Temple and Schur bounds for Cr₃Mn₂ as a bow tie

Sites 1, 2, 3 are Cr³⁺ (s = 3/2); sites 4, 5 are Mn²⁺ (s = 5/2). H = Σ J Sᵢ·Sⱼ over 6 bonds (model values, cm⁻¹):
J = 18 on 1–2
J = 16 on 1–3
J = 12 on 1–4, 1–5
J = 6 on 2–3
J = 3 on 4–5
Bound E(S), the lowest energy of total spin S, and find the ground state's spin.

Bounds are rounded outwards (lower ones down, upper ones up), and the squared elements w and the terms of Schur's sum are rounded up. Errors and differences come from the printed numbers.

With S(…) summing spins, H is H₀ = 6 S₂·S₃ + 3 S₄·S₅ + 12 S₁·S(2,3,4,5) plus V = 6 S₁·S₂ + 4 S₁·S₃. If S(2,3), S(4,5) and S(2,3,4,5) have spins a, b and c, H₀ has Kambe's levels ε = 3 a(a+1) + 1.5 b(b+1) − 6 c(c+1) + 6 S(S+1) − 71.25. Piece by piece,
  4 S₁·S(2,3) ≥ −4×(3/2)×(3 + 1) = −24
  2 S₁·S₂ ≥ −2×(3/2)×(3/2 + 1) = −7.5
Pairs in several pieces get their full J: 4 + 2 = 6 on 1–2. So V ≥ −24 − 7.5 = −31.5.

By Weyl, a sector's nth level is at least its nth ε − 31.5; ρ is this bound for n = 2. Its first Kambe state has ⟨H⟩ = η ≥ E, where each bond of V adds J × projection factors × the dot product of the groups it joins. V's squared elements w to other states follow from 6j symbols, and only nonzero ones are listed. Temple gives E ≥ η − Σw/(ρ − η) if η < ρ. The Schur complement gives E ≥ L if L < ρ and Σ w/(ε − 31.5 − L) ≤ η − L.

S = 13/2, 20 multiplets: (a, b, c) = (3, 5, 8) at ε = −129.75, (2, 5, 7) at −51.75, (3, 4, 7) at −48.75, (3, 5, 7) at −33.75, …
  η = −129.75 + 6×(3/16)×(−27/2) + 4×(3/16)×(−27/2) = −155.0625, and ρ = −83.25.
  To (2, 5, 7) at −51.75: w = (6 − 4)²×663/640 < 4.144
  To (3, 5, 7) at −33.75: w = (6 + 4)²×663/1024 < 64.75
  Temple: E ≥ −155.0625 − 68.894/71.8125 ≥ −156.022.
  Schur: L = −155.835 works, as 4.144/72.585 + 64.75/90.585 ≤ 0.0571 + 0.7148 = 0.7719 ≤ 0.7725.

S = 11/2, 32 multiplets: (a, b, c) = (2, 5, 7) at ε = −129.75, (3, 4, 7) at −126.75, (3, 5, 7) at −111.75, (2, 4, 6) at −60.75, …
  η = −129.75 + 6×(1/7)×(−12) + 4×(1/7)×(−12) = −4113/28, between −146.8929 and −146.8928, and ρ = −158.25.
  To (3, 5, 7) at −111.75: w = (6 − 4)²×45/98 < 1.837
  To (1, 5, 6) at −57.75: w = (6 − 4)²×297/182 < 6.528
  To (2, 5, 6) at −45.75: w = (6 + 4)²×2475/5096 < 48.57
  To (3, 5, 6) at −27.75: w = (6 − 4)²×297/10192 < 0.1166
  Temple fails, as η ≥ ρ.
  Schur: L = −158.251 works, as 1.837/15.001 + 6.528/69.001 + 48.57/81.001 + 0.1166/99.001 ≤ 0.1225 + 0.0947 + 0.5997 + 0.0012 = 0.8181 ≤ 11.3581. Only L < ρ stops L from rising, although V doesn't couple the first state to the second.

S = 9/2, 44 multiplets: (a, b, c) = (2, 4, 6) at ε = −126.75, (1, 5, 6) at −123.75, (3, 3, 6) at −120.75, (2, 5, 6) at −111.75, …
  η = −126.75 + 6×(1/6)×(−21/2) + 4×(1/6)×(−21/2) = −144.25, and ρ = −155.25.
  To (3, 4, 6) at −108.75: w = (6 − 4)²×7/16 = 1.75
  To (1, 4, 5) at −66.75: w = (6 − 4)²×351/220 < 6.382
  To (2, 4, 5) at −54.75: w = (6 + 4)²×39/88 < 44.32
  To (3, 4, 5) at −36.75: w = (6 − 4)²×21/880 < 0.09546
  Temple fails, as η ≥ ρ.
  Schur: L = −155.251 works, as 1.75/15.001 + 6.382/57.001 + 44.32/69.001 + 0.09546/87.001 ≤ 0.1167 + 0.112 + 0.6424 + 0.0011 = 0.8722 ≤ 11.001. Only L < ρ stops L from rising, although V doesn't couple the first state to the second.

S = 7/2, 52 multiplets: (a, b, c) = (1, 4, 5) at ε = −120.75, (2, 3, 5) at −120.75, (0, 5, 5) at −111.75, (3, 2, 5) at −111.75, …
  η = −120.75 + 6×(1/10)×(−9) + 4×(1/10)×(−9) = −129.75. The lowest ε is degenerate, so Weyl's E ≥ −152.25 stands.

Diagonalization certifies −155.68380 ≤ E(13/2) ≤ −155.68379. Errors from that upper end, relative to η − E ≈ −155.0625 + 155.68379 = 0.62129, with Schur and Ritz keeping the lowest Kambe states exactly:
  Weyl: ≥ −161.25 (896%)
  Temple: ≥ −156.022 (54%)
  1 state: ≥ −155.835 (24%), ≤ −155.0625 (100%)
  2 to 3 states: ≥ −155.819 (22%), ≤ −155.105 (93%)
  5 states: ≥ −155.68476 (0.16%), ≤ −155.6787 (0.82%)
  9 states: ≥ −155.68463 (0.14%), ≤ −155.6794 (0.71%)
  16 states: ≥ −155.68380 (<0.01%), ≤ −155.68377 (<0.01%)
Second-order perturbation theory, −155.0625 − 4.144/78 − 64.75/96 ≈ −155.790, is too low by 17% of η − E.

For other spins Weyl gives E(5/2) ≥ −146.25 from (1, 3, 4), E(3/2) ≥ −137.25 from (1, 2, 3), E(1/2) ≥ −125.25 from (0, 2, 2), and no less for the rest. That leaves S = 11/2 and 13/2 open. With every sector diagonalized, E(13/2) ≤ −155.68379 and any other spin has E ≥ −153.0982, so 13/2 is lowest, by at least 2.58559 cm⁻¹.